Raising a lower bound with T1 and T2 operators, a few at a time: 5 electrons in 5 orbitals of CH₃O···H···AlH₂ with H1 1.01 Å from O and 2.25 Å from Al

The reacting complex CH₃O···H···AlH₂, with H1 1.01 Å from O and 2.25 Å from Al, in a straight line. We keep 5 electrons in 5 localized ROHF/def2-SVP orbitals of the doublet, and freeze the other 28. Filled in the mean field: 1 = σ(H1–O), 2 = p(O). Half filled: 3 = sp(Al). Empty: 4 = p(Al), 5 = σ*(H1–O).

Let a_p and b_p remove an up and a down electron from orbital p, and E_pq = a_p†a_q + b_p†b_q. Then H = Σ h_pq E_pq + ½ Σ (pq|rs) (E_pq E_rs − δ_qr E_ps) is defined by these rounded integrals, with h_pq = h_qp and (pq|rs) = (qp|rs) = (rs|pq). Any others are set to zero. That can drop small repulsion integrals, apart from their mean field, which we add to h. With that and the rounding, this H is only a model of the active space. Energies are in millihartree.
h11 = −3191, h22 = −2684, h33 = −1339, h44 = −891, h55 = −1889, h13 = 223, h15 = 289, h24 = 46, h35 = −381
(11|11) = 815, (11|22) = 629, (11|33) = 293, (11|44) = 181, (11|55) = 680, (22|22) = 758, (22|33) = 233, (22|44) = 153, (22|55) = 527, (33|33) = 374, (33|44) = 285, (33|55) = 316, (44|44) = 312, (44|55) = 205, (55|55) = 644
(12|12) = 53, (13|13) = 29, (15|15) = 170, (23|23) = 3, (25|25) = 23, (34|34) = 30, (35|35) = 40, (45|45) = 5
(11|13) = −85, (11|15) = −59, (11|24) = −13, (11|35) = 117, (22|13) = −85, (22|15) = −148, (22|24) = −21, (22|35) = 102, (33|13) = 22, (33|15) = 29, (33|24) = 2, (33|35) = −14, (44|13) = 17, (44|15) = 18, (44|24) = 4, (44|35) = −32, (55|13) = −44, (55|15) = 9, (55|24) = −10, (55|35) = 96
(12|23) = −10, (12|25) = −27, (12|34) = 4, (13|15) = 51, (13|24) = 4, (13|35) = −20, (14|34) = 3, (15|24) = 8, (15|35) = −19, (23|25) = 7, (24|35) = −4, (34|45) = −11

E₀ is the lowest energy of this finite-basis H for 5 electrons with total spin 1/2. ⟨H⟩ is linear in the moments γ_pq = ⟨E_pq⟩ and Γ(pq|rs) = ⟨E_pq E_rs⟩ − δ_qr γ_ps, the spin-free one- and two-electron reduced density matrices (RDMs). As H is real, we can take the state to be real, with γ_pq = γ_qp and Γ(pq|rs) = Γ(rs|pq) = Γ(qp|sr). Minimizing ⟨H⟩ over all values of the moments that meet a chosen set of necessary conditions is a semidefinite program, and gives a lower bound (the variational 2-RDM method, or bootstrap).

Our operators are the excitations E_pq, the triplet excitations M_pq = √6 b_p†a_q, the singlet pairs S_pq = b_q a_p + b_p a_q, the triplet pairs T_pq = √6 a_q a_p, the hole pairs S† and T†, and c_p = √2 a_p and c†. The square roots only clear fractions. Averaging a state over all directions of its spin leaves γ and Γ unchanged, so we always do so, for trial states too. Then γ and Γ determine the averages of our operators' products, through ⟨a_p†a_q⟩ = γ_pq/2, ⟨a_p†b_r†b_s a_q⟩ = [2Γ(pq|rs) + Γ(ps|rq)]/6 and ⟨a_p†a_r†a_s a_q⟩ = [Γ(pq|rs) − Γ(ps|rq)]/6, and the same with a and b exchanged.

The N-representability conditions that we impose are:
- Sum rules, two for the number of electrons and one for the total spin: Σ γ_pp = 5, Σ_r Γ(pq|rr) = 4γ_pq and Σ Γ(pq|qp) = −4.
- The square O†O has ⟨O†O⟩ ≥ 0 for every real combination O of the operators in a chosen basis, so that their moment matrix ⟨A†B⟩ is positive semidefinite. It has a block for each type of operator, and the constant 1 counts as type E. Complete blocks give the P (S, T), Q (S†, T†) and G (E, M) conditions.

For a cubic operator O, the three-body terms cancel in the anticommutator {O†, O} = O†O + OO†, which we take as its square. So ⟨{O†, O}⟩ ≥ 0 is one more condition on the same moments (Erdahl). Cubic operators in the basis get blocks of their own, with entries ⟨{A†, B}⟩. The blocks Ec and Ma hold the products E_pq c_r (spin 1/2) and M_pq a_r (spin 3/2), and if complete they give the T2 condition. Sc and Ta hold S_pq c_r (spin 1/2) and T_pq a_r (spin 3/2), and give T1. Not all are independent, as S_pq c_r + S_qr c_p + S_rp c_q = 0.

This H is small enough to diagonalize, so we do that first. To make a trial state, we take the main kets of the exact lowest state, and optimize and round their amplitudes. This trial state, which we don't normalize, gives an upper bound. In its kets, pq creates the singlet pair a_p†b_q† + a_q†b_p†, pp creates a_p†b_p†, and a lone p creates a_p†.
ψ = 1000|11 22 3⟩ − 81|22 55 3⟩ + 31|22 33 5⟩ − 22|22 35 1⟩ − 12|11 55 3⟩ − 12|22 55 1⟩ − 9|22 33 1⟩ + 6|11 24 5⟩ + 5|11 33 5⟩ − 5|15 22 3⟩ − 5|15 24 3⟩ + 3|11 24 3⟩ + 3|22 44 1⟩ + 3|24 33 1⟩
Its energy is U ≈ −8102.842, and its correlation energy, counted from its first ket, is 16.8. The orbitals hold 1.98, 2.00, 1.00, 0.00 and 0.02 electrons. By the gap we mean U minus the lower bound, and by a gain or loss a rise or fall of the lower bound. We also use E₀ to judge our progress and decide when to stop.

We start with every linear and quadratic operator in the basis. The bound is then −8103.646.

At each step we look for single operators or small groups that would rule out the current minimizer, and shortlist them, mainly by cheap estimates that use ψ. We try each candidate by solving again, and keep the one that raises the bound most per operator. Those that we show or work through are picked afterwards: the winner, and a sample that favours large gains and violations. Choices are made before rounding, and ties or very near ties are broken arbitrarily. Gains, losses and computed bounds follow from the rounded gaps, so a very small gain or loss shows as zero. Moments, matrix entries, weights and other diagnostics are each rounded from unrounded values, so they can disagree in the last digits, or show as zero when small. Numbers are computed in floating point unless they are called proved. Proved bounds are rounded outwards, and the windows between them come from the printed numbers, as do percentages. By the minimizer we mean the optimal moments, taken near their analytic centre if they aren't unique.

The dual solution is a certificate: it writes ⟨H⟩ as the bound plus nonnegative terms, such as weighted squares. A term's slack is its value in ψ, so the slacks add up to the gap and show where the bound, or ψ, falls short. In a tight certificate, an operator's square can therefore have a large weight only if the operator nearly annihilates ψ. A certificate's split into squares isn't unique, so squares that we quote in different places can come from different splits. If a square averages to −v at the minimizer, forcing it up to zero should raise the bound by about kv²/2, where k is its stiffness. A new operator often gains more than that, since it allows other squares too. One extra solve gives the stiffness of every square: 1/k = gᵀ(∇²Φ)⁻¹g, where g is the gradient of that average with respect to the independent moments, and Φ = −μ Σ log det is the interior-point solver's barrier, summed over the blocks and scalar inequalities, at the central path's point with μ = gap/200.

Step 1. The gap is 0.804. We try 23 candidates, and show 11.
Slack in each block or other part of the certificate, leaving out any that rounds to zero: E 0.28, M 0.38, S 0.08, S† 0.05, T† 0.01.
(a) The minimizer has Γ(11|55) = 0.0010 (0.0019 in ψ). For A = S15c3 and B = S35c1,
⟨{A†, A}⟩ = 4 − 2γ11 − 2γ33 − 2γ55 + Γ(11|33) + 2Γ(11|55) + 2Γ(15|51) + Γ(33|55) = −0.0009
⟨{A†, B}⟩ = −2 + γ11 + γ33 + γ55 − Γ(11|55) + Γ(13|31) − Γ(15|51) − Γ(33|55) − Γ(35|53) = −0.0043, ⟨{B†, B}⟩ = 4 − 2γ11 − 2γ33 − 2γ55 + Γ(11|33) + Γ(11|55) + 2Γ(33|55) + 2Γ(35|53) = 0.005
So O = A + 0.5B has ⟨{O†, O}⟩ = −0.0040, against 0.00060 in ψ.
Adding S15c3 and S35c1 would give the enlarged matrix the lowest eigenvalue −0.0032, whose eigenvector's square has stiffness 5900, which suggests a gain of 0.030. They gain 0.051, and separately they gain 0.028 and 0.000.
(b) The minimizer has Γ(11|55) = 0.0010 (0.0019 in ψ) and γ55 = 0.0161 (0.0155 in ψ). For A = S15c2 and B = S11c4,
⟨{A†, A}⟩ = 4 − 2γ11 − 2γ22 − 2γ55 + Γ(11|22) + 2Γ(11|55) + 2Γ(15|51) + Γ(22|55) = −0.0005
⟨{A†, B}⟩ = 2Γ(15|42) = 0.0072, ⟨{B†, B}⟩ = 8 − 8γ11 − 4γ44 + 4Γ(11|11) + 4Γ(11|44) = 0.07
So O = A − 0.1B has ⟨{O†, O}⟩ = −0.0012, against 0.00085 in ψ.
Adding S11c4 and S15c2 would give eigenvalue −0.0013 and stiffness 99000, so we expect 0.084. They gain 0.086, and separately they gain 0.000 and 0.015.
(c) The minimizer has Γ(55|55) = 0.0156 (0.0136 in ψ) and Γ(35|53) = −0.0051 (−0.0070 in ψ; coefficient 40 in ⟨H⟩, counting every term with this moment). For A = M51a5, B = M53a5, C = M13a5 and D = M33a5,
⟨{A†, A}⟩ = 3γ55 − Γ(11|55) − 2Γ(15|51) − 3Γ(55|55) = 0.002
⟨{A†, B}⟩ = −Γ(13|55) − 2Γ(15|53) = 0.0026, ⟨{B†, B}⟩ = 3γ55 − Γ(33|55) − 2Γ(35|53) − 3Γ(55|55) = −0.003
⟨{A†, C}⟩ = −3Γ(13|15) = 0.09, ⟨{B†, C}⟩ = 3γ15 − Γ(13|35) − 2Γ(15|33) − 3Γ(15|55) = −0.03, ⟨{C†, C}⟩ = 3γ11 − 2Γ(11|33) − 2Γ(11|55) − Γ(13|31) − Γ(15|51) + Γ(33|55) − Γ(35|53) = 3.00
⟨{A†, D}⟩ = −2Γ(13|35) − Γ(15|33) = −0.10, ⟨{B†, D}⟩ = 3γ35 − 3Γ(33|35) − 3Γ(35|55) = 0.00, ⟨{C†, D}⟩ = 3γ13 − 3Γ(13|33) − 2Γ(13|55) − Γ(15|53) = 0.00, ⟨{D†, D}⟩ = 3γ33 − 3Γ(33|33) − Γ(33|55) − 2Γ(35|53) = 2.99
So O = A − B − 0.04C + 0.03D has ⟨{O†, O}⟩ = −0.014, against 0.0012 in ψ.
Adding M13a5, M33a5, M51a5 and M53a5 would give eigenvalue −0.0076 and stiffness 3400, so we expect 0.10. They gain 0.206.
Gains from other candidates: E31c5 → 0.001; M13a5, M51a5 and M53a5 → 0.066; M53a5 → 0.009; S13c5 → 0.018; S13c5 and S15c3 → 0.051; S13c5, S15c3 and S55c3 → 0.057; S15c3 → 0.028; T12a5, T23a5 and T34a5 → 0.043.
We keep M13a5, M33a5, M51a5 and M53a5.

Step 2. The gap is 0.598. We try 24 candidates, and show 10.
Slack by part: E 0.21, M 0.17, S 0.06, S† 0.08, T† 0.04, Ma 0.04.
Terms with most slack, taking at most one from each block: the square of M15 − 0.44 M11 − 0.19 M55 + 0.16 M13 + … with weight 168 has 0.13; the square of E55 + E11 + 0.62 E22 − 3.19 + … with weight 304 has 0.11; the square of S15† − 0.4 S11† + 0.24 S13† + 0.16 S24† + … with weight 168 has 0.06.
(a) The minimizer has γ44 = 0.0017 (0.0002 in ψ). For A = S44c2,
⟨{A†, A}⟩ = 8 − 4γ22 − 8γ44 + 4Γ(22|44) + 4Γ(44|44) = −0.0007
So O = A has ⟨{O†, O}⟩ = −0.00070, against 0.0014 in ψ.
Adding S44c2 would give eigenvalue −0.00070 and stiffness 6700, so we expect 0.002. It gains 0.003.
(b) The minimizer has γ35 = 0.0022 (0.0034 in ψ; coefficient −762 in ⟨H⟩) and Γ(55|55) = 0.0143 (0.0136 in ψ). For A = M51a5, B = M31a5, C = M33a5 and D = M13a5,
⟨{A†, A}⟩ = 3γ55 − Γ(11|55) − 2Γ(15|51) − 3Γ(55|55) = 0.0064
⟨{A†, B}⟩ = 3γ35 − 2Γ(11|35) − Γ(13|51) − 3Γ(35|55) = −0.0027, ⟨{B†, B}⟩ = 3γ33 − 2Γ(11|33) + Γ(11|55) − Γ(13|31) − Γ(15|51) − 2Γ(33|55) − Γ(35|53) = 0.0044
⟨{A†, C}⟩ = −2Γ(13|35) − Γ(15|33) = −0.091, ⟨{B†, C}⟩ = −3Γ(13|33) + Γ(13|55) − Γ(15|53) = −0.029, ⟨{C†, C}⟩ = 3γ33 − 3Γ(33|33) − Γ(33|55) − 2Γ(35|53) = 3.00
⟨{A†, D}⟩ = −3Γ(13|15) = 0.089, ⟨{B†, D}⟩ = −3Γ(13|13) = 0.002, ⟨{C†, D}⟩ = 3γ13 − 3Γ(13|33) − 2Γ(13|55) − Γ(15|53) = 0.00, ⟨{D†, D}⟩ = 3γ11 − 2Γ(11|33) − 2Γ(11|55) − Γ(13|31) − Γ(15|51) + Γ(33|55) − Γ(35|53) = 3.00
So O = A + 0.7B + 0.04C − 0.03D has ⟨{O†, O}⟩ = −0.0021, against 0.0025 in ψ.
Adding M31a5 would give eigenvalue −0.0019 and stiffness 15000, so we expect 0.027. It gains 0.045.
Gains from other candidates: E15c5, E31c1 and E35c1 → 0.015; M11a3 → 0.022; M11a5 → 0.017; M52a4 → 0.002; S11c3, S15c3 and S35c1 → 0.029; S22c1 and S55c1 → 0.052; T12a4 → 0.001; T12a4 and T23a4 → 0.008.
We keep M31a5, which takes two electrons from σ(H1–O) and σ*(H1–O) and puts one into sp(Al). Since M31a5 takes an electron from the nearly empty σ*(H1–O), and its adjoint puts an electron into the nearly full σ(H1–O), both nearly annihilate ψ, and its square averages to only 0.0042 there. The new certificate has M31a5 in the square of M51a5 − 0.39 M53a5 + 0.21 M31a5 − 0.03 M13a5 + …, with weight 61.

Step 3. The gap is 0.553. We try 22 candidates, and show 9.
(a) The minimizer has γ55 = 0.0162 (0.0155 in ψ). For A = S55c1 and B = S22c1,
⟨{A†, A}⟩ = 8 − 4γ11 − 8γ55 + 4Γ(11|55) + 4Γ(55|55) = 0.0005
⟨{A†, B}⟩ = 4Γ(25|25) = −0.132, ⟨{B†, B}⟩ = 8 − 4γ11 − 8γ22 + 4Γ(11|22) + 4Γ(22|22) = 7.93
So O = A + 0.02B has ⟨{O†, O}⟩ = −0.0016, against 0.0015 in ψ.
Adding S22c1 and S55c1 would give eigenvalue −0.0017 and stiffness 28000, so we expect 0.040. They gain 0.038, though neither helps alone.
(b) The minimizer has Γ(13|35) = 0.039 (0.030 in ψ; coefficient −40 in ⟨H⟩). For A = M11a5, B = M31a3 and C = M13a5,
⟨{A†, A}⟩ = 3γ11 − 3Γ(11|11) − Γ(11|55) − 2Γ(15|51) = 0.0019
⟨{A†, B}⟩ = −2Γ(13|35) − Γ(15|33) = −0.086, ⟨{B†, B}⟩ = 3γ33 − Γ(11|33) − 2Γ(13|31) − 3Γ(33|33) = 2.99
⟨{A†, C}⟩ = −3Γ(11|13) + Γ(13|55) − Γ(15|53) = −0.031, ⟨{B†, C}⟩ = 3Γ(13|15) = −0.09, ⟨{C†, C}⟩ = 3γ11 − 2Γ(11|33) − 2Γ(11|55) − Γ(13|31) − Γ(15|51) + Γ(33|55) − Γ(35|53) = 3.00
So O = A + 0.03B + 0.01C has ⟨{O†, O}⟩ = −0.00094, against 0.0019 in ψ.
Adding M11a5 and M31a3 would give eigenvalue −0.0019 and stiffness 47000, so we expect 0.085. They gain 0.115, and separately they gain 0.028 and 0.000.
(c) For A = M11a3 and B = M13a5,
⟨{A†, A}⟩ = 3γ11 − 3Γ(11|11) − Γ(11|33) − 2Γ(13|31) = 0.0005
⟨{A†, B}⟩ = 3Γ(11|15) + Γ(13|35) − Γ(15|33) = 0.060, ⟨{B†, B}⟩ = 3γ11 − 2Γ(11|33) − 2Γ(11|55) − Γ(13|31) − Γ(15|51) + Γ(33|55) − Γ(35|53) = 3.00
So O = A − 0.02B has ⟨{O†, O}⟩ = −0.00070, against 0.0017 in ψ.
Adding M11a3 would give eigenvalue −0.0010 and stiffness 2500, so we expect 0.001. It gains 0.007.
Gains from other candidates: M11a3, M11a5 and M31a3 → 0.127; M11a5 → 0.028; M52a4 → 0.001; S11c3, S13c5 and S33c5 → 0.018; S13c2 and S44c2 → 0.017; T12a4 → 0.000.
We keep M11a5 and M31a3. To see why M11a5 and M31a3 go together, note that M11a5|22 35 1⟩ = M31a3|11 22 3⟩. These kets have amplitudes −22 and 1000 in ψ, so they cancel in M11a5 + 0.022 M31a3. Its square averages to 0.0020 in ψ, against 0.0036 for M11a5 alone. The new certificate has M31a3 in the square of M51a5 − 0.87 M11a5 − 0.37 M53a5 − 0.03 M31a3 + …, with weight 64, and its cross terms with M31a3 supply 6.6 of the coefficient 40 of Γ(35|53) in ⟨H⟩.

Step 4. The gap is 0.438. We try 37 candidates, and show 4.
Slack by part: E 0.226, M 0.058, S 0.029, S† 0.039, T† 0.016, Ma 0.070.
Terms with most slack: the square of E55 + E11 − 0.69 E15 − 3.17 + … with weight 341 has 0.14; the square of M51a5 − 0.87 M11a5 − 0.37 M53a5 + 0.25 M31a5 + … with weight 64 has 0.07.
Gains from some candidates: M11a3 → 0.012; M51a3 → 0.012; S11c3 and S35c1 → 0.014; T12a4 → 0.002.
A larger group can help where its members can't. So when progress is slow, we may also add many of a block's operators at once, and repeatedly drop those that the certificate needs least. Of the groups along the way that are small enough for one step (never over 14) and keep over 15% of the gain that the pruning starts with, we take the one that gains most per operator. Blocks that are hardly violated or lack fewer than four operators are left out. A dash means that the operators added gain too little to be worth pruning, or that pruning left no such group. In block Ec the pruning starts from only 64 of the missing operators.
block | lowest eigenvalue if complete | missing operators | gain from all | group left by pruning | its gain | per operator
Ec | −0.0061 | 125 | 0.392 | E11c1, E11c3, E12c2, E13c1, E13c5, E15c3, E15c5, E22c1, E33c1, E35c1, E35c5, E44c1, E55c1 | 0.126 | 0.010
Ma | −0.0035 | 43 | 0.155 | M11a3, M51a3 | 0.034 | 0.017
Sc | −0.0073 | 50 | 0.279 | S11c2, S11c3, S11c4, S15c2, S15c4, S22c1, S22c4, S33c1, S44c2, S55c1, S55c2, S55c3, S55c4 | 0.075 | 0.0058
Ta | −0.00067 | 10 | 0.011 | – | – | –
We keep M11a3 and M51a3.

Step 5. The gap is 0.404. We try 22 candidates, and show 7.
(a) The minimizer has γ44 = 0.0014 (0.0002 in ψ). For A = T23a4,
⟨{A†, A}⟩ = 6 − 3γ22 − 3γ33 − 3γ44 + Γ(22|33) + Γ(22|44) − Γ(23|32) − Γ(24|42) + Γ(33|44) − Γ(34|43) = −0.00029
So O = A has ⟨{O†, O}⟩ = −0.00029, against 0.00043 in ψ.
Adding T23a4 would give eigenvalue −0.00029 and stiffness 32000, so we expect 0.001. It gains 0.002.
(b) The minimizer has Γ(44|55) = 0.0020 (0.0002 in ψ). For A = M52a4 and B = M24a5,
⟨{A†, A}⟩ = 3γ55 + Γ(22|44) − 2Γ(22|55) − Γ(24|42) − Γ(25|52) − 2Γ(44|55) − Γ(45|54) = −0.0003
⟨{A†, B}⟩ = 3Γ(25|25) = −0.090, ⟨{B†, B}⟩ = 3γ22 − 2Γ(22|44) − 2Γ(22|55) − Γ(24|42) − Γ(25|52) + Γ(44|55) − Γ(45|54) = 5.95
So O = A + 0.02B has ⟨{O†, O}⟩ = −0.0015, against 0.00051 in ψ.
Adding M24a5 and M52a4 would give eigenvalue −0.0016 and stiffness 19000, so we expect 0.024. They gain 0.026, and separately they gain 0.000 and 0.002.
Gains from other candidates: M12a4 → 0.002; M22a4 → 0.006; S13c2 and S44c2 → 0.012; S44c2 → 0.000; T12a4 → 0.001.
We keep M24a5 and M52a4. Note that (M52a4)†|11 55 3⟩ = (M24a5)†|11 22 3⟩. These kets have amplitudes −12 and 1000 in ψ, so they cancel in the adjoint of M52a4 + 0.012 M24a5. Its square averages to 0.00013 in ψ, against 0.0010 for M52a4 alone. The new certificate has M24a5 in the square of M52a4 + 0.7 M11a3 + 0.22 M11a5 + 0.015 M24a5 + …, with weight 22.

Step 6. The gap is 0.378. We try 35 candidates, and show 8.
(a) The minimizer has γ44 = 0.0016 (0.0002 in ψ) and γ35 = 0.0023 (0.0034 in ψ; coefficient −762 in ⟨H⟩). For A = T23a4 and B = T24a5,
⟨{A†, A}⟩ = 6 − 3γ22 − 3γ33 − 3γ44 + Γ(22|33) + Γ(22|44) − Γ(23|32) − Γ(24|42) + Γ(33|44) − Γ(34|43) = −0.00019
⟨{A†, B}⟩ = 3γ35 − Γ(22|35) + Γ(23|52) + Γ(34|45) − Γ(35|44) = −0.00040, ⟨{B†, B}⟩ = 6 − 3γ22 − 3γ44 − 3γ55 + Γ(22|44) + Γ(22|55) − Γ(24|42) − Γ(25|52) + Γ(44|55) − Γ(45|54) = 0.0005
So O = A + 0.5B has ⟨{O†, O}⟩ = −0.00047, against 0.00063 in ψ.
Adding T23a4 and T24a5 would give eigenvalue −0.00038 and stiffness 33000, so we expect 0.002. They gain 0.004, and separately they gain 0.000 and 0.000.
(b) The minimizer has Γ(22|44) = 0.0018 (0.0002 in ψ). For A = M22a4,
⟨{A†, A}⟩ = 3γ22 − 3Γ(22|22) − Γ(22|44) − 2Γ(24|42) = −0.0007
So O = A has ⟨{O†, O}⟩ = −0.00070, against 0 in ψ.
Adding M22a4 would give eigenvalue −0.00072 and stiffness 20000, so we expect 0.005. It gains 0.007.
Gains from other candidates: M12a4 and M21a4 → 0.010; M21a4 → 0.001; S11c2, S15c4 and S55c2 → 0.011; S11c3, S35c1 and S55c3 → 0.009; S13c2 and S44c2 → 0.004; T13a5, T23a4 and T24a5 → 0.005.
We keep M22a4, which takes two electrons from p(O) and p(Al) and puts one into p(O).

Step 7. The gap is 0.371. We try 45 candidates, and show 7.
(a) The minimizer has Γ(33|55) = 0.0155 (0.0161 in ψ) and Γ(13|35) = 0.035 (0.030 in ψ; coefficient −40 in ⟨H⟩). For A = S35c1, B = S13c5, C = S11c3 and D = S55c3,
⟨{A†, A}⟩ = 4 − 2γ11 − 2γ33 − 2γ55 + Γ(11|33) + Γ(11|55) + 2Γ(33|55) + 2Γ(35|53) = 0.0020
⟨{A†, B}⟩ = −2 + γ11 + γ33 + γ55 − Γ(11|33) − Γ(13|31) + Γ(15|51) − Γ(33|55) − Γ(35|53) = −0.0014, ⟨{B†, B}⟩ = 4 − 2γ11 − 2γ33 − 2γ55 + 2Γ(11|33) + Γ(11|55) + 2Γ(13|31) + Γ(33|55) = 0.0011
⟨{A†, C}⟩ = 2γ15 − 2Γ(11|15) − 2Γ(13|35) − 2Γ(15|33) = −0.091, ⟨{B†, C}⟩ = 2γ15 − 2Γ(11|15) + 2Γ(13|35) = 0.068, ⟨{C†, C}⟩ = 8 − 8γ11 − 4γ33 + 4Γ(11|11) + 4Γ(11|33) = 3.99
⟨{A†, D}⟩ = 2γ15 + 2Γ(13|35) − 2Γ(15|55) = 0.091, ⟨{B†, D}⟩ = 2γ15 − 2Γ(13|35) − 2Γ(15|33) − 2Γ(15|55) = −0.068, ⟨{C†, D}⟩ = 4Γ(15|15) = −0.65, ⟨{D†, D}⟩ = 8 − 4γ33 − 8γ55 + 4Γ(33|55) + 4Γ(55|55) = 3.99
So O = A − 0.8B + 0.03C − 0.03D has ⟨{O†, O}⟩ = −0.0042, against 0.00090 in ψ.
Adding S11c3, S13c5, S35c1 and S55c3 would give eigenvalue −0.0025 and stiffness 5700, so we expect 0.018. They gain 0.034.
(b) The minimizer has γ44 = 0.0016 (0.0002 in ψ) and γ35 = 0.0023 (0.0034 in ψ; coefficient −762 in ⟨H⟩). For A = T23a4, B = T13a5 and C = T24a5,
⟨{A†, A}⟩ = 6 − 3γ22 − 3γ33 − 3γ44 + Γ(22|33) + Γ(22|44) − Γ(23|32) − Γ(24|42) + Γ(33|44) − Γ(34|43) = −0.00011
⟨{A†, B}⟩ = Γ(12|54) − Γ(14|52) = −0.00004, ⟨{B†, B}⟩ = 6 − 3γ11 − 3γ33 − 3γ55 + Γ(11|33) + Γ(11|55) − Γ(13|31) − Γ(15|51) + Γ(33|55) − Γ(35|53) = 0.0005
⟨{A†, C}⟩ = 3γ35 − Γ(22|35) + Γ(23|52) + Γ(34|45) − Γ(35|44) = −0.00035, ⟨{B†, C}⟩ = Γ(12|34) − Γ(14|32) = −0.0007, ⟨{C†, C}⟩ = 6 − 3γ22 − 3γ44 − 3γ55 + Γ(22|44) + Γ(22|55) − Γ(24|42) − Γ(25|52) + Γ(44|55) − Γ(45|54) = 0.0009
So O = A + 0.6B + 0.6C has ⟨{O†, O}⟩ = −0.00058, against 0.00086 in ψ.
Adding T13a5, T23a4 and T24a5 would give eigenvalue −0.00035 and stiffness 35000, so we expect 0.002. They gain 0.003, and separately they gain 0.000, 0.000 and 0.000.
Gains from other candidates: M12a4, M21a4 and M42a3 → 0.021; M43a4 → 0.005; S13c2 and S44c2 → 0.006; S22c1 and S55c1 → 0.001; T12a4, T23a4 and T24a5 → 0.002.
We keep S11c3, S13c5, S35c1 and S55c3. Note that S13c5|22 35 1⟩ = −0.5 S11c3|11 22 3⟩ and S13c5|15 22 3⟩ = −0.5 S11c3|11 22 3⟩. In ψ, |22 35 1⟩, |15 22 3⟩ and |11 22 3⟩ have amplitudes −22, −5 and 1000, so they cancel in S13c5 − 0.013 S11c3. Its square averages to 0.0011 in ψ, against 0.0019 for S13c5 alone. The new certificate has S11c3 in the square of S13c5 − 0.49 S35c1 − 0.022 S11c3 + …, with weight 28.

Step 8. The gap is 0.337. We try 38 candidates, and show 12.
(a) The minimizer has γ35 = 0.0021 (0.0034 in ψ; coefficient −762 in ⟨H⟩) and Γ(44|55) = 0.0019 (0.0002 in ψ). For A = M52a4, B = M32a4 and C = M24a5,
⟨{A†, A}⟩ = 3γ55 + Γ(22|44) − 2Γ(22|55) − Γ(24|42) − Γ(25|52) − 2Γ(44|55) − Γ(45|54) = 0.0013
⟨{A†, B}⟩ = 3γ35 − 2Γ(22|35) − Γ(23|52) − Γ(34|45) − 2Γ(35|44) = −0.0010, ⟨{B†, B}⟩ = 3γ33 − 2Γ(22|33) + Γ(22|44) − Γ(23|32) − Γ(24|42) − 2Γ(33|44) − Γ(34|43) = 0.0017
⟨{A†, C}⟩ = 3Γ(25|25) = −0.086, ⟨{B†, C}⟩ = 3Γ(23|25) = −0.023, ⟨{C†, C}⟩ = 3γ22 − 2Γ(22|44) − 2Γ(22|55) − Γ(24|42) − Γ(25|52) + Γ(44|55) − Γ(45|54) = 5.95
So O = A + 0.6B + 0.02C has ⟨{O†, O}⟩ = −0.00090, against 0.00059 in ψ.
Adding M32a4 would give eigenvalue −0.00076 and stiffness 16000, so we expect 0.005. It gains 0.008.
(b) The minimizer has γ55 = 0.0159 (0.0155 in ψ). For A = S55c1, B = S33c1, C = S22c1 and D = S55c3,
⟨{A†, A}⟩ = 8 − 4γ11 − 8γ55 + 4Γ(11|55) + 4Γ(55|55) = 0.00165
⟨{A†, B}⟩ = 4Γ(35|35) = 0.0001, ⟨{B†, B}⟩ = 8 − 4γ11 − 8γ33 + 4Γ(11|33) + 4Γ(33|33) = 0.003
⟨{A†, C}⟩ = 4Γ(25|25) = −0.1142, ⟨{B†, C}⟩ = 4Γ(23|23) = 0, ⟨{C†, C}⟩ = 8 − 4γ11 − 8γ22 + 4Γ(11|22) + 4Γ(22|22) = 7.93
⟨{A†, D}⟩ = −4γ13 + 4Γ(13|55) = −0.036, ⟨{B†, D}⟩ = −4Γ(15|35) = −0.03, ⟨{C†, D}⟩ = 0, ⟨{D†, D}⟩ = 8 − 4γ33 − 8γ55 + 4Γ(33|55) + 4Γ(55|55) = 3.99
So O = A + 0.05B + 0.014C + 0.01D has ⟨{O†, O}⟩ = −0.00033, against 0.00084 in ψ.
Adding S22c1, S33c1 and S55c1 would give eigenvalue −0.0022 and stiffness 6300, so we expect 0.015. They gain 0.041, and separately they gain 0.003, 0.006 and 0.003.
Gains from other candidates: M12a3 → 0.003; M22a3 → 0.002; M43a4 → 0.001; S11c5 → 0.011; S33c1 → 0.006; S33c5 → 0.002; S44c5 → 0.013; S55c1 → 0.003; T13a5, T23a4 and T24a5 → 0.003; T13a5 and T24a5 → 0.000.
We keep S22c1, S33c1 and S55c1. Note that S55c1|11 55 3⟩ = S22c1|11 22 3⟩. These kets have amplitudes −12 and 1000 in ψ, so they cancel in S55c1 + 0.012 S22c1. Its square averages to 0.0010 in ψ, against 0.0021 for S55c1 alone. The new certificate has S22c1 in the square of S55c1 − 0.44 S13c5 + 0.22 S35c1 + 0.016 S22c1 + …, with weight 43, and its cross terms with S22c1 supply 5.4 of the coefficient 23 of Γ(25|25) in ⟨H⟩.

Step 9. The gap is 0.296. We try 43 candidates, and show 9.
Terms with most slack: the square of E11 + 0.99 E55 + 0.78 E22 − 3.37 + … with weight 200 has 0.07; the square of M51a5 − 0.58 M53a5 + 0.44 M11a3 − 0.32 M11a5 + … with weight 67 has 0.028.
(a) The minimizer has Γ(11|13) = 0.0102 (0.0090 in ψ; coefficient −170 in ⟨H⟩). For A = S13c5, B = S11c5, C = S55c3 and D = S11c3,
⟨{A†, A}⟩ = 4 − 2γ11 − 2γ33 − 2γ55 + 2Γ(11|33) + Γ(11|55) + 2Γ(13|31) + Γ(33|55) = 0.00171
⟨{A†, B}⟩ = −4γ13 + 4Γ(11|13) + 2Γ(13|55) = −0.00008, ⟨{B†, B}⟩ = 8 − 8γ11 − 4γ55 + 4Γ(11|11) + 4Γ(11|55) = 0.0059
⟨{A†, C}⟩ = 2γ15 − 2Γ(13|35) − 2Γ(15|33) − 2Γ(15|55) = −0.061, ⟨{B†, C}⟩ = −4Γ(13|15) = 0.123, ⟨{C†, C}⟩ = 8 − 4γ33 − 8γ55 + 4Γ(33|55) + 4Γ(55|55) = 3.99
⟨{A†, D}⟩ = 2γ15 − 2Γ(11|15) + 2Γ(13|35) = 0.061, ⟨{B†, D}⟩ = −4γ35 + 4Γ(11|35) = −0.015, ⟨{C†, D}⟩ = 4Γ(15|15) = −0.65, ⟨{D†, D}⟩ = 8 − 8γ11 − 4γ33 + 4Γ(11|11) + 4Γ(11|33) = 3.99
So O = A − 0.6B + 0.03C − 0.01D has ⟨{O†, O}⟩ = −0.0012, against 0.00087 in ψ.
Adding S11c5 would give eigenvalue −0.0012 and stiffness 21000, so we expect 0.015. It gains 0.020.
(b) The minimizer has Γ(22|44) = 0.0015 (0.0002 in ψ) and Γ(12|43) = −0.0023 (−0.0003 in ψ; coefficient 8 in ⟨H⟩). For A = M22a4 and B = M12a3,
⟨{A†, A}⟩ = 3γ22 − 3Γ(22|22) − Γ(22|44) − 2Γ(24|42) = 0
⟨{A†, B}⟩ = −2Γ(12|43) − Γ(13|42) = 0.0033, ⟨{B†, B}⟩ = 3γ11 − 2Γ(11|22) − 2Γ(11|33) − Γ(12|21) − Γ(13|31) + Γ(22|33) − Γ(23|32) = 0.028
So O = A − 0.1B has ⟨{O†, O}⟩ = −0.00038, against 0.00027 in ψ.
Adding M12a3 would give eigenvalue −0.00038 and stiffness 31000, so we expect 0.002. It gains 0.004.
Gains from other candidates: M11a2 → 0.001; M12a4 → 0.002; M21a4, M22a3 and M43a4 → 0.011; M22a3 → 0.004; S11c5 and S22c5 → 0.039; S24c3 → 0.011; S44c5 → 0.011.
We keep S11c5, which takes three electrons from σ(H1–O) and σ*(H1–O). Since S11c5 takes an electron from the nearly empty σ*(H1–O), and its adjoint puts an electron into the nearly full σ(H1–O), both nearly annihilate ψ, and its square averages to only 0.0053 there. The new certificate has S11c5 in the square of S13c5 − 0.79 S35c1 − 0.55 S11c5 + 0.48 S55c1 + …, with weight 15, and its cross terms with S11c5 supply 90 of the coefficient 446 of γ13 in ⟨H⟩.

Step 10. The gap is 0.276. We try 43 candidates, and show 12.
Slack by part: E 0.143, M 0.014, S 0.026, S† 0.018, T† 0.007, Ma 0.032, Sc 0.036.
(a) The minimizer has Γ(11|13) = 0.0097 (0.0090 in ψ; coefficient −170 in ⟨H⟩) and γ55 = 0.01581 (0.01552 in ψ). For A = S11c5, B = S13c5, C = S22c5 and D = S55c3,
⟨{A†, A}⟩ = 8 − 8γ11 − 4γ55 + 4Γ(11|11) + 4Γ(11|55) = 0.00579
⟨{A†, B}⟩ = −4γ13 + 4Γ(11|13) + 2Γ(13|55) = −0.00102, ⟨{B†, B}⟩ = 4 − 2γ11 − 2γ33 − 2γ55 + 2Γ(11|33) + Γ(11|55) + 2Γ(13|31) + Γ(33|55) = 0.00192
⟨{A†, C}⟩ = 4Γ(12|12) = 0.0111, ⟨{B†, C}⟩ = 4Γ(12|32) = −0.0015, ⟨{C†, C}⟩ = 8 − 8γ22 − 4γ55 + 4Γ(22|22) + 4Γ(22|55) = 0.059
⟨{A†, D}⟩ = −4Γ(13|15) = 0.1224, ⟨{B†, D}⟩ = 2γ15 − 2Γ(13|35) − 2Γ(15|33) − 2Γ(15|55) = −0.0600, ⟨{C†, D}⟩ = −4Γ(23|25) = 0.030, ⟨{D†, D}⟩ = 8 − 4γ33 − 8γ55 + 4Γ(33|55) + 4Γ(55|55) = 3.99
So O = A − 0.7B − 0.2C − 0.04D has ⟨{O†, O}⟩ = −0.00063, against 0.00058 in ψ.
Adding S22c5 would give eigenvalue −0.00076 and stiffness 66000, so we expect 0.019. It gains 0.019.
(b) The minimizer has Γ(22|44) = 0.0015 (0.0002 in ψ). For A = M22a4 and B = M12a3,
⟨{A†, A}⟩ = 3γ22 − 3Γ(22|22) − Γ(22|44) − 2Γ(24|42) = 0
⟨{A†, B}⟩ = −2Γ(12|43) − Γ(13|42) = 0.0030, ⟨{B†, B}⟩ = 3γ11 − 2Γ(11|22) − 2Γ(11|33) − Γ(12|21) − Γ(13|31) + Γ(22|33) − Γ(23|32) = 0.028
So O = A − 0.1B has ⟨{O†, O}⟩ = −0.00032, against 0.00027 in ψ.
Adding M12a3 would give eigenvalue −0.00033 and stiffness 34000, so we expect 0.002. It gains 0.003.
Gains from other candidates: M11a4 → 0.001; M21a2 → 0.003; M21a4 → 0.002; M21a4, M22a3 and M43a4 → 0.010; M23a4 → 0.003; S24c5 → 0.001; S44c5 → 0.011; S45c2 → 0.001; T13a5 → 0.000; T13a5 and T24a5 → 0.000.
We keep S22c5, which takes three electrons from p(O) and σ*(H1–O).

Step 11. The gap is 0.257. We try 42 candidates, and show 7.
add | lowest eigenvector of the enlarged matrix | eigenvalue −v | eigenvector's square in ψ | k | kv²/2 | gain
M12a3 | M22a4 − 0.1 M12a3 | −0.00034 | 0.00033 | 37000 | 0.002 | 0.003
M12a4 | 0.9 M11a3 + 0.2 M31a5 + 0.2 M52a4 + 0.1 M12a4 + … | −0.000023 | 0.00049 | 330000 | <0.001 | 0.000
M21a4, M22a3, M43a4 | 0.8 M11a3 − 0.4 M22a3 + 0.2 M43a4 + 0.2 M51a5 + … | −0.00040 | 0.00067 | 39000 | 0.003 | 0.009
S23c4, S44c5 | 0.7 S13c5 + 0.5 S23c4 − 0.5 S55c1 − 0.3 S35c1 + … | −0.00050 | 0.00059 | 120000 | 0.015 | 0.027
S24c3 | 0.9 S55c1 − 0.3 S11c5 + 0.3 S24c3 − 0.2 S13c5 + … | −0.00021 | 0.00026 | 570000 | 0.013 | 0.011
S33c5 | 0.6 S55c1 + 0.5 S13c5 − 0.5 S11c5 + 0.2 S33c5 + … | −0.000052 | 0.00019 | 58000 | <0.001 | 0.001
S44c5 | 0.8 S13c5 − 0.5 S35c1 − 0.3 S11c5 + 0.006 S44c5 + … | −0.00031 | 0.00056 | 140000 | 0.007 | 0.010
We keep S23c4 and S44c5.

Step 12. The gap is 0.230. We try 38 candidates, and show 8.
add | eigenvector | −v | in ψ | k | kv²/2 | gain
M21a2 | 0.7 M11a3 + 0.6 M51a5 − 0.3 M53a5 − 0.1 M21a2 + … | −0.000049 | 0.00036 | 550000 | 0.001 | 0.002
M21a4 | 0.9 M11a3 + 0.2 M31a5 + 0.2 M51a5 − 0.05 M21a4 + … | −0.00013 | 0.00061 | 170000 | 0.001 | 0.003
M43a4 | 0.9 M52a4 − 0.4 M11a3 − 0.2 M43a4 − 0.08 M31a5 + … | −0.00011 | 0.00021 | 100000 | 0.001 | 0.003
S14c2 | 0.6 S14c2 + 0.4 S35c1 + 0.4 S55c1 − 0.3 S23c4 + … | −0.00025 | 0.00031 | 99000 | 0.003 | 0.010
S24c5, S33c5 | 0.7 S13c5 + 0.4 S33c5 − 0.3 S11c5 − 0.3 S35c1 + … | −0.00074 | 0.00048 | 5700 | 0.002 | 0.007
S33c5 | 0.7 S13c5 + 0.4 S33c5 − 0.4 S11c5 − 0.3 S35c1 + … | −0.00041 | 0.00035 | 6200 | 0.001 | 0.002
S45c2 | 0.7 S13c5 − 0.4 S45c2 − 0.4 S35c1 − 0.4 S11c5 + … | −0.00028 | 0.00041 | 72000 | 0.003 | 0.008
T13a5 | T13a5 | −0.000026 | 0.00053 | 46000 | <0.001 | 0.000
We keep S14c2, which takes three electrons from σ(H1–O), p(O) and p(Al).

In tables, O combines the new operators, and perhaps some already in the basis, so that its square has a negative average at the minimizer.

Steps 13 and 14, showing only what we keep:
step | gap | add | O | ⟨{O†, O}⟩ | in ψ | gain
13 | 0.220 | S24c3 | (no short one found with round coefficients and a sizeable violation) | – | – | 0.009
14 | 0.211 | S45c2 | S13c5 − 0.9 S11c5 − 0.5 S45c2 + 0.17 S22c5 + 0.04 S55c3 − 0.01 S11c3 | −0.00011 | 0.00039 | 0.006

Step 15. The gap is 0.205. We try 37 candidates, and show 4.
Slack by part: E 0.094, M 0.014, S 0.009, S† 0.009, T† 0.006, Ma 0.023, Sc 0.050.
Gains from some candidates: M21a2 → 0.002; S22c3 → 0.002; S44c1 → 0.002; T13a5 and T24a5 → 0.000.
We again add many operators at once and prune them. In block Ec the pruning starts from only 64 of the missing operators.
block | lowest eigenvalue if complete | missing operators | gain from all | group left by pruning | its gain | per operator
Ec | −0.0022 | 125 | 0.162 | – | – | –
Ma | −0.0010 | 38 | 0.030 | M11a4, M12a3, M12a5, M13a4, M14a5, M21a3, M31a2, M31a4, M32a3, M33a4, M34a5, M51a2, M51a4, M53a4 | 0.009 | 0.0006
Sc | −0.0015 | 36 | 0.059 | S11c2, S11c4, S15c2, S22c4, S33c2, S55c2, S55c4 | 0.015 | 0.0021
Ta | −0.000064 | 10 | 0.000 | – | – | –
We keep S11c2, S11c4, S15c2, S22c4, S33c2, S55c2 and S55c4.

Steps 16 to 20, showing only what we keep:
step | gap | add | O | ⟨{O†, O}⟩ | in ψ | gain
16 | 0.190 | S35c4 | S11c4 + 0.6 S15c2 − 0.5 S33c2 + 0.15 S55c2 + 0.087 S55c4 + 0.08 S35c4 | −0.00031 | 0.0010 | 0.007
17 | 0.183 | S33c5 | S13c5 − 0.9 S11c5 + 0.5 S33c5 + 0.15 S22c5 + 0.04 S55c3 − 0.026 S11c3 | −0.00032 | 0.00033 | 0.006
18 | 0.177 | S13c2, S13c4, S15c4, S44c2 | S15c4 − 0.6 S44c2 + 0.4 S13c4 − 0.1 S55c2 − 0.02 S13c2 | −0.00044 | 0.00046 | 0.015
19 | 0.162 | S35c2 | (no short one found with round coefficients and a sizeable violation) | – | – | 0.004
20 | 0.158 | S23c5 | (no short one found with round coefficients and a sizeable violation) | – | – | 0.002

Step 21. The gap is 0.156. We try 21 candidates, and show 5.
Gains from some candidates: M21a2, M21a4 and M41a4 → 0.001; M21a2 and M41a4 → 0.001; M21a4 → 0.001; S25c4 → 0.002; S33c4 → 0.003.
We again add many operators at once and prune them. In block Ec the pruning starts from only 64 of the missing operators.
block | lowest eigenvalue if complete | missing operators | gain from all | group left by pruning | its gain | per operator
Ec | −0.0011 | 125 | 0.113 | – | – | –
Ma | −0.00019 | 38 | 0.004 | – | – | –
Sc | −0.00022 | 21 | 0.010 | S22c3, S25c4, S33c4 | 0.007 | 0.0023
We keep S22c3, S25c4 and S33c4.

At steps 5, 6, 13, 17 and 20 we also tried adding many operators at once and pruning them, but got no better small group. With 44 operators added, the bound is −8102.991 and the gap is 0.149. We stop here, after trying one more step and undoing it, because its best candidate, S44c1, would gain only 0.002. Adding many operators at once and pruning them gives no better small group.

To judge what completing one block would gain, we can add up kv²/2 over the negative eigenvectors that it would have at the last minimizer:
block | lowest eigenvalue | Σ kv²/2 | gain
Ec | −0.0011 | 0.089 | 0.106
Ma | −0.00014 | 0.001 | 0.003
Sc | −0.00011 | 0.001 | 0.003
Ta | 0.0002 | 0 | 0.000
Completing every cubic block would leave a gap of 0.042.

Call an orbital full if it holds over 1.5 electrons in ψ, empty if under 0.5, and otherwise half-full. This is what the bound loses when a whole class of operators is taken out of the basis, leaving aside the constant and any linear operators:
block | takes electrons from | puts them into | operators | loss
Ma | full, half-full | full | 1 | 0.011
Ma | empty, full | full | 2 | 0.016
Ma | empty, half-full | full | 1 | 0.020
Ma | empty, empty | full | 1 | 0.000
Ma | full, half-full | half-full | 1 | 0.016
Ma | empty, full | half-full | 1 | 0.007
Ma | empty, half-full | half-full | 1 | 0.023
Ma | full, half-full | empty | 1 | 0.012
Ma | empty, full | empty | 2 | 0.022
Ma | empty, half-full | empty | 1 | 0.014
Sc | full, full, full | – | 2 | 0.063
Sc | full, full, half-full | – | 3 | 0.067
Sc | empty, full, full | – | 6 | 0.066
Sc | empty, full, half-full | – | 7 | 0.142
Sc | empty, empty, full | – | 6 | 0.110
Sc | full, half-full, half-full | – | 2 | 0.007
Sc | empty, half-full, half-full | – | 2 | 0.004
Sc | empty, empty, half-full | – | 2 | 0.053
Sc | empty, empty, empty | – | 2 | 0.015

The sum-of-squares certificate for the conditions that we chose, rounded to rational numbers and verified in exact arithmetic, proves E₀ ≥ −8102.991. These are some of its main squares:
weight | operator | slack
275 | E15 − 0.65 E11 − 0.64 E55 + 2.33 + … | 0.023
160 | M15 − 0.08 M51 + 0.06 M11 − 0.03 M31 + … | 0.008
54 | S15c2 + 0.34 S55c2 + 0.3 S11c4 + 0.25 S22c4 + … | 0.025
53 | M51a5 − 0.52 M11a5 − 0.49 M53a5 − 0.32 M11a3 + … | 0.010
52 | S15c4 − 0.44 S44c2 + 0.29 S13c4 − 0.26 S55c2 + … | 0.010
20 | S13c5 − 0.96 S11c5 − 0.39 S35c1 + 0.25 S23c4 + … | 0.008
Note that M15|22 55 3⟩ = −M51|11 22 3⟩. These kets have amplitudes −81 and 1000 in ψ, so they cancel in M15 − 0.081 M51. Its square averages to 0.0047 in ψ, against 0.044 for M15 alone.

With the trial state, we have proved −8102.991 ≤ E₀ ≤ −8102.841, a window of 0.150, or 0.89% of ψ's correlation energy. Our earlier diagonalization gave E₀ ≈ −8102.858, so the lower bound is off by 0.133 and the upper by 0.017.